Entropy of a four-state model with exclusions up to second neighbours on the square lattice

Each site of the infinite square lattice is in one of the states a, b, c, d. Horizontal, vertical and diagonal neighbours must form one of the pairs aa, ab, bc, bd, in either order. All allowed configurations have weight 1. Bound κ = lim Z^(1/N), where Z sums these weights on a rectangle of N sites with free boundaries. The entropy per site is ln κ.

Bounds are rounded outwards (lower ones down, upper ones up), and the gaps between them come from the printed numbers.

Let λₙ and μₙ be the growth factors of Z per row on an open strip and on a cylinder, with rows of n sites. Building Z column by column instead uses a matrix S that is symmetric, because the weights are mirror symmetric. Rayleigh's principle for S, with half of a strip as trial vector, gives κ^(n−m) ≥ λₙ/λₘ for odd m < n, and tr Sⁿ gives κⁿ ≤ μₙ for even n (Calkin–Wilf).

Each growth factor is the top eigenvalue of a transfer matrix T. Rows equivalent under spatial symmetry or exchanging c with d form one class, as do those joined by a slash, which continue alike. Entry (i, j) sums the weights of all rows of class j that can follow one of class i. Rows that are forbidden, or that nothing can follow, are left out.

Strip of 1, on a, b, c: T = [1 1 0; 1 0 2; 0 1 0], so λ₁ = 2.
Strip of 2, on aa, ab: T = [1 2; 1 0], so λ₂ = 2. Closing it changes nothing, so μ₂ = λ₂.
Strip of 3, on aaa, aab, aba/bab: T = [1 2 2; 1 1 0; 1 0 0] has the characteristic factor x³ − 2x² − 3x + 2, so λ₃ ≈ 2.8136.
Cylinder of 3, on aaa, aab: T = [1 3; 1 0], so μ₃ = (1 + √13)/2 ≈ 2.3028.
Strip of 4, on aaaa, aaab, aaba, abab/baab: T = [1 2 2 3; 1 1 1 0; 1 1 0 0; 1 0 0 0] has the characteristic factor x⁴ − 2x³ − 7x² + 2x + 3, so λ₄ ≈ 3.6903.
Cylinder of 4, on aaaa, aaab, abab: T = [1 4 2; 1 1 0; 1 0 0] has the characteristic factor x³ − 2x² − 5x + 2, so μ₄ ≈ 3.3234.
Strip of 5, on aaaaa, aaaab, aaaba, aabaa, aabab, abaab/ababa/babab, baaab: T = [1 2 2 1 2 4 1; 1 1 1 1 1 0 0; 1 1 1 0 0 0 0; 1 2 0 0 0 0 1; 1 1 0 0 0 0 0; 1 0 0 0 0 0 0; 1 0 0 1 0 0 0] maps (55, 30, 21, 26, 17, 11, 16) to (277, 149, 106, 131, 85, 55, 81), so 149/30 ≤ λ₅ ≤ 81/16. Numerically, λ₅ ≈ 5.0176.

Each eigenvalue lies between a Rayleigh quotient and the largest ratio (Tv)ᵢ/vᵢ of a positive vector (Collatz–Wielandt), and what follows uses those enclosures unrounded, or the exact values. The table takes the best m, and gives the least gap so far in ln κ over the entropy, Δ ≈ 0.295 per site.
n | m | κ ≥ | κ ≤ | gap/Δ | time
2 | 1 | 1.0000 | 1.4143 | 118% | <0.01 s
3 | 1 | 1.1860 | – | 60% | <0.01 s
4 | 3 | 1.3115 | 1.3502 | 9.9% | <0.01 s
5 | 3 | 1.3354 | – | 3.7% | <0.01 s
6 | 3 | 1.3349 | 1.3438 | 2.1% | 0.02 s
7 | 5 | 1.3405 | – | 0.83% | 0.03 s
8 | 5 | 1.34046 | 1.34286 | 0.60% | 0.9 s
9 | 7 | 1.34206 | – | 0.20% | 0.8 s

Parity matters here: λ₃/λ₂ = 1.407 exceeds κ and μ₃^(1/3) = 1.321 is below κ. The trial vector may also weight the states a, b, c, d along each side of the strip: (2, 1, 0, 0) lifts √(λ₃/λ₁) from 1.1860 to 1.3416, and (2, 1, 1, 1) lifts √(λ₅/λ₃) from 1.33541 to 1.34258.

Altogether 1.34258 ≤ κ ≤ 1.34286, so 0.29459 ≤ ln κ ≤ 0.29481. With activities exp(∓0.1) for state a, μ₈ gives κ ≤ 1.23205 and κ ≤ 1.46411. By convexity, with κ ≥ 1.34258, its share ρ of the sites obeys 0.8591 ≤ ρ ≤ 0.8666.